Spectral gap of a quantum graph with 13 vertices and 16 wires

The wires are AH, BJ, CF, DK, HL, IM of length 1; AC, DE, FG, GH, GI of length 2; AB, BC, CD, EF, EI of length 3. The Hamiltonian is −d²/dx², with ψ continuous and outgoing slopes that add up to zero at each vertex, so λ₁ = 0. Bound the gap λ₂. Which wire's length matters most?

Bounds are rounded outwards (lower ones down, upper ones up). Percentages and ratios come from the printed bounds.

Cutting BJ, DK, HL or IM disconnects the graph, so rearrangement compares it only with an interval of the same length 31 (Nicaise): λ₂ ≥ π²/961 ≥ 0.0102.

From above, take ψ linear on each wire, with A = 6, B = 10, C = 2, D = −6, E = −7, F = −1, G = −2, H = 4, I = −7, J = 11, K = −6, L = 4, M = −7.

wire | ℓ | ∫ψ′² | ∫ψ | ∫ψ²
AB | 3 | 16/3 | 24 | 196
AC | 2 | 8 | 8 | 104/3
AH | 1 | 4 | 5 | 76/3
BC | 3 | 64/3 | 18 | 124
BJ | 1 | 1 | 21/2 | 331/3
CD | 3 | 64/3 | −6 | 28
CF | 1 | 9 | 1/2 | 1
DE | 2 | 1/2 | −13 | 254/3
DK | 1 | 0 | −6 | 36
EF | 3 | 12 | −12 | 57
EI | 3 | 0 | −21 | 147
FG | 2 | 1/2 | −3 | 14/3
GH | 2 | 18 | 2 | 8
GI | 2 | 25/2 | −9 | 134/3
HL | 1 | 0 | 4 | 16
IM | 1 | 0 | −7 | 49
all | 31 | 227/2 | −5 | 2899/3

With its mean removed, λ₂ ≤ (227/2)/(2899/3 − (−5)²/31) = 21111/179588 ≤ 0.1176.

On all such functions, ∫ψ′² − 0.114∫ψ² has the diagonal (1.605, 1.401, 1.825, 1.605, 0.8627, 1.605, 1.272, 2.348, 1.605, 0.962, 0.962, 0.962, 0.962) and the off-diagonals −1.019 for ℓ = 1, −0.538 for ℓ = 2 and −0.3903 for ℓ = 3. Of its pivots 1.61, 1.31, 1.44, 1.50, 0.670, 0.473, 0.660, −0.155, 14.5, 0.699, 0.267, 0.323, 0.042, one is negative, so these functions' gap exceeds 0.114. The rest of a general ψ vanishes at the vertices, adds its energy without a cross term, and costs at least π²/9. By Cauchy–Schwarz, 1/λ₂ ≤ 1/0.114 + 9/π², so λ₂ ≥ 0.1032. Dividing the wires into equal elements, the same two arguments give:

length | nodes | lower | upper | width/upper | time
1 | 28 | 0.1099 | 0.1113 | 1.3% | 2 ms
1/2 | 59 | 0.11015 | 0.11047 | 0.29% | 3 ms
1/4 | 121 | 0.110194 | 0.110272 | 0.071% | 9 ms
1/8 | 245 | 0.110204 | 0.110225 | 0.019% | 40 ms

On a wire of length ℓ, a solution of energy k² is fixed by its end values, which allows an exact count. The number of levels below k² is Σ⌊kℓ/π⌋ plus the number of negative Gaussian pivots of the vertex matrix with diagonal Σ cot kℓ and off-diagonals −1/sin kℓ.

Here every kℓ is below π, so only the pivots count.

k | pivots, A to M | count
0.33197 | 4.83, 3.90, 4.28, 4.50, 1.99, 1.33, 1.86, −1.30, 20.7, 1.91, 0.761, 0.937, 0.00025 | 1
0.33198 | 4.83, 3.90, 4.28, 4.49, 1.99, 1.33, 1.86, −1.30, 20.7, 1.91, 0.761, 0.937, −0.00015 | 2

The count alone gives 0.1102040 ≤ λ₂ ≤ 0.1102108, and its lower bound is 11 times the first one.

Shortening a wire cannot lower λ₂. Here each in turn loses a length of 1/2.

wire | trial ψ at its vertices | new λ₂ ≥ | new λ₂ ≤ | change of midpoint
BC | 10, 2 | 0.11652 | 0.11653 | +5.7%
CD | 2, −6 | 0.11383 | 0.11384 | +3.3%
EF | −7, −1 | 0.11355 | 0.11356 | +3.0%
GH | −2, 4 | 0.11429 | 0.11430 | +3.7%
GI | −2, −7 | 0.11470 | 0.11471 | +4.1%
AB | 6, 10 | 0.11565 | 0.11566 | +4.9%
AC | 6, 2 | 0.11273 | 0.11274 | +2.3%
CF | 2, −1 | 0.11513 | 0.11514 | +4.5%
AH | 6, 4 | 0.11319 | 0.11320 | +2.7%
BJ | 10, 11 | 0.11601 | 0.11602 | +5.3%
DE | −6, −7 | 0.11276 | 0.11277 | +2.3%
FG | −1, −2 | 0.11035 | 0.11036 | +0.13%
DK | −6, −6 | 0.11172 | 0.11173 | +1.4%
EI | −7, −7 | 0.11342 | 0.11343 | +2.9%
HL | 4, 4 | 0.11103 | 0.11104 | +0.75%
IM | −7, −7 | 0.11268 | 0.11269 | +2.2%

Among these, the largest rise is 5.7%, for BC.